Effective mass along ∇z from the ground state's density, in a hexagonal lattice with space group P6̄m2

In the infinite continuum, H = −∇² + (∇²√ρ)/√ρ has ground state √ρ, where

ρ = 1 − 0.15 C₁ + 0.3 C₂
C₁ = cos z
C₂ = [sin x − sin y − sin(x − y)] cos z

The coordinates are the phases of the reciprocal basis vectors, in which ∇² = ∂x² + ∂x∂y + ∂y² + 1.5∂z². For small k along ∇z the lowest band is φ|k|². Bound φ = m/m*, which is also a mean-field condensate's superfluid fraction at this density.

Bounds are rounded outwards (lower ones down, upper ones up). Percentages come from the printed numbers.

For periodic u, the state √ρ exp(iκ(z + u)) has energy κ²J, where J = ⟨ρ|∇(z + u)|²⟩ is a mean over the cell. The best u is exact to order κ², so φ = min J/1.5. Subdividing the cell proves 0.07 ≤ ρ ≤ 1.93, so φ ≥ 0.07. By Cauchy–Schwarz, any conserved current also gives a lower bound. A uniform one gives φ ≥ 1/⟨1/ρ⟩ ≥ 0.88, and straight streamlines (Leggett) the mean of each line's harmonic mean, φ ≥ 0.90. At fixed z, ρ averages to 1 − 0.15 cos z, so the best u(z) gives the harmonic mean of that, φ ≤ 0.989.

Any u has a residual r = ∇·ρ∇(z + u), and correcting it would lower J by exactly ⟨r (−∇·ρ∇)⁻¹ r⟩. Replacing ρ there by its extremes puts the minimum between J − R/0.07 and J − R/1.93, where R = ⟨r (−∇²)⁻¹ r⟩. These seven waves are needed, with −∇²f = tf:

wave | t | mean square
f₁ = sin z | 1.5 | 1/2
f₂ = [sin x − sin y − sin(x − y)] sin z | 2.5 | 3/4
f₃ = sin 2z | 6 | 1/2
f₄ = [sin x − sin y − sin(x − y)] sin 2z | 7 | 3/4
f₅ = [cos x + cos y + cos(x − y)] sin 2z | 7 | 3/4
f₆ = [cos(2x − y) + cos(x − 2y) + cos(x + y)] sin 2z | 9 | 3/4
f₇ = [cos 2x + cos 2y + cos(2x − 2y)] sin 2z | 10 | 3/4

∇z·∇C₁ = −1.5 f₁ and ∇z·∇C₂ = −1.5 f₂. So u = 0 has r = 0.225 f₁ − 0.45 f₂ and R = 0.225²×(1/2)/1.5 + 0.45²×(3/4)/2.5 ≈ 0.07763, giving 0.260 ≤ φ ≤ 0.974, which gains nothing from below. Next vary u in f₁ and f₂.

−∇·(C₁∇f₁) = (3/2) f₃
−∇·(C₂∇f₁) = (3/2) f₄
−∇·(C₁∇f₂) = 2 f₄
−∇·(C₂∇f₂) = (9/4) f₃ − (7/4) f₅ + (9/4) f₆ − (5/4) f₇

With coefficients c₁ and c₂, J = 1.5 − 0.225 c₁ + 0.675 c₂ + 0.75 c₁² + 1.875 c₂². Near its minimum, u = 0.15 f₁ − 0.18 f₂ has J ≈ 1.4224 and
r = 0.15525 f₃ − 0.1215 f₄ − 0.0945 f₅ + 0.1215 f₆ − 0.0675 f₇.
Then R ≈ 0.00612 (its largest parts being 33% from f₃, 26% from f₄ and 20% from f₆), so 0.889 ≤ φ ≤ 0.947. The best u has the symmetry of ∇z·∇ρ, and all such waves up to a cutoff give:

symmetrized waves in u | J/1.5 ≤ | φ ≥ | φ ≤ | width/(1 − φ) | time
3 with t ≤ 2.5 | 0.949 | 0.889 | 0.947 | 101% | 1 ms
7 with t ≤ 6 | 0.947 | 0.904 | 0.946 | 73% | 1 ms
16 with t ≤ 10.5 | 0.9437 | 0.9338 | 0.9434 | 17% | 1 ms
38 with t ≤ 20.5 | 0.9429 | 0.9404 | 0.9428 | 4.2% | 9 ms
84 with t ≤ 37 | 0.94260 | 0.94189 | 0.94258 | 1.2% | 2 ms
190 with t ≤ 63 | 0.942513 | 0.942424 | 0.942510 | 0.15% | 12 ms
420 with t ≤ 110.5 | 0.942501 | 0.942487 | 0.942500 | 0.023% | 40 ms
684 with t ≤ 154 | 0.9424986 | 0.9424954 | 0.9424985 | 0.0054% | 0.1 s

So 1.0610096 ≤ m*/m ≤ 1.0610132. Second order in ρ − 1 gives 1 − 0.07763/1.5, which is provably too high, by about 10% of 1 − φ. Along ∇x, φ lies in [0.9856, 0.9857], so that direction is lighter.

Changing the modulation gives:

ρ | second order | certified φ
1 − 0.075 C₁ + 0.15 C₂ | 0.9871 | [0.9867, 0.9868]
1 + 0.3 C₂ | 0.9595 | [0.9563, 0.9564]
1 − 0.15 C₁ | 0.9888 | [0.9886, 0.9887]